Rydberg blockade on a 14-site patch of the maple-leaf lattice, at detuning Δ = 3

14 atoms sit on a triangular grid of spacing 1 (dots are empty):
 .   .   1   .
   2   3   .   .
 4   5   6   .
   .   7   8   9
10  11  12   .
  13  14   .   .
A radius of 1.9 blockades 40 pairs. No such pair may be doubly excited. In units of half the Rabi frequency, H = −Σ σˣᵢ − Δk on the allowed configurations, where k counts excited atoms and Δ = 3. Bound the lowest energy E₀.

Bounds, including those on Hψ/ψ, ⟨k⟩ and the cliques' levels, are rounded outwards (lower ones down, upper ones up) unless marked ≈. Widths come from the printed bounds.

Keeping the blockade only inside the cliques {1,2}, {3,4,5,7}, {6,8,9,12}, {10,11,13,14} enlarges the space, which can only lower the energy. Each clique is then a superatom whose drive grows as √size, with lowest level −(3 + √(9 + 4×4))/2 = −4 and −(3 + √(9 + 4×2))/2 > −3.562, so E₀ ≥ −3×4 − 3.562 = −15.562.

Off-diagonal elements are ≤ 0, so E₀ ≥ min Hψ/ψ for any ψ > 0 (Barta). The N(k) configurations with k excitations leave at most F(k) atoms free to be excited. Take ψ = 1.11ᵏ. Then Hψ/ψ (last column) is lowest for an excited set that leaves the most free:
k | N | such a set | its free atoms | F | −k/1.11 − 3k − 1.11F ≥
0 | 1 | {} | {1…14} | 14 | −15.54
1 | 14 | {1} | {4,5,7…14} | 10 | −15.01
2 | 51 | {1,9} | {4,5,7,10,11,13,14} | 7 | −15.58
3 | 52 | {1,4,9} | {11,13,14} | 3 | −15.04
4 | 11 | {1,4,8,13} | {} | 0 | −15.61
So this ψ gives E₀ ≥ −15.61. From above, ψ = 2.9ᵏ weights the rows by N×8.41ᵏ ≈ 1, 118, 3607, 30,931, 55,027. The unrounded weights give ⟨k⟩ ≥ 3.570, so E₀ ≤ −(3 + 2/2.9)⟨k⟩ ≤ −13.17.

Now let ψ be any function of k. Barta gives E₀ ≥ −15.35 if every ratio r(k) = ψ(k+1)/ψ(k) has F(k)r(k) ≤ 15.35 − 3k − k/r(k−1). Rounding each down:
  r(0) = 15.35/14 → 1.096
  r(1) = (15.35 − 3 − 1/1.096)/10 → 1.143
  r(2) = (15.35 − 6 − 2/1.143)/7 → 1.085
  r(3) = (15.35 − 9 − 3/1.085)/3 → 1.195
and finally 15.35 − 12 − 4/1.195 ≈ 0.0027 ≥ 0. This is a tridiagonal eigenproblem with squared off-diagonals (k+1)F(k) = 14, 20, 21, 12. Rayleigh's upper bound replaces F(k) by its mean (k+1)N(k+1)/N(k), giving 14, 2²×51/14 ≈ 14.6, 3²×52/51 ≈ 9.18, 4²×11/52 ≈ 3.38.

Or each excited atom brings its own factor:
atoms | neighbours | factor | true occupation ≈
1 | 1: {2,3,6} | 1.83 | 0.89
9 | 9: {6,8,12} | 1.46 | 0.80
13 | 13: {10,11,12,14} | 1.18 | 0.45
2 | 2: {1,3,4,5,6} | 1.24 | 0.01
4 | 4: {2,3,5,7,10} | 1.37 | 0.45
10 | 10: {4,7,11,13,14} | 1.13 | 0.07
14 | 14: {7,10,11,12,13} | 1.05 | 0.24
3 | 3: {1,2,4,5,6,7} | 0.23 | 0.001
8 | 8: {5,6,7,9,11,12} | 1.07 | 0.08
5 | 5: {2,3,4,6,7,8,11} | 1.16 | 0.30
11 | 11: {5,7,8,10,12,13,14} | 0.83 | 0.06
12 | 12: {6,7,8,9,11,13,14} | 1.15 | 0.01
6 | 6: {1,2,3,5,7,8,9,12} | 0.24 | 0.0004
7 | 7: {3,4,5,6,8,10,11,12,14} | 1.21 | 0.09
Of the 129 configurations, none is worse than the first of these three:
  {3,9,11} excited, none free: −9 − 1/0.23 − 1/1.46 − 1/0.83 ≥ −15.238
  {3,8,14} excited, none free: −9 − 1/0.23 − 1/1.07 − 1/1.05 ≥ −15.235
  {3,9} excited, {10,11,13,14} free: −6 − 1/0.23 − 1/1.46 − 1.13 − 0.83 − 1.18 − 1.05 ≥ −15.223
So E₀ ≥ −15.238, against −15.61 with one factor.

Barta's and Rayleigh's bounds, each optimized separately, with parameters counted after symmetry and widths relative to the 2.0852 that driving provably gains below −12:
  ψ(k), from the two tridiagonal eigenvalues (4 parameters): [−15.3479, −13.2723], 99.5%
  a factor per excited atom (14 parameters): [−15.1618, −14.0212], 55%
  × a function of k (17 parameters): [−14.7488, −14.0252], 35%
  × a factor per free atom (29 parameters): [−14.2040, −14.0796], 6.0%
  × pair factors at distance 2 in the blockade graph (64 parameters, 0.2 s): [−14.1360, −14.0834], 2.5%
  eigenvector (all 129 configurations): [−14.0853, −14.0852]

With 64 parameters, the ψ found by minimizing ⟨H⟩ has min Hψ/ψ ≈ −17.37, while Barta's best ψ has ⟨H⟩ ≈ −14.0705.

Eigenvectors also give E₀ ≥ −13.2286 at Δ = 2.75 and −14.9581 at 3.25. By concavity in Δ, the ground state's ⟨k⟩ lies between 4(14.0852 − 13.2286) = 3.4264 and 4(14.9581 − 14.0852) = 3.4916. So a measurement finds one of the 11 maximum independent sets with probability ≥ ⟨k⟩ − 3 ≥ 0.4264 (numerically 0.56).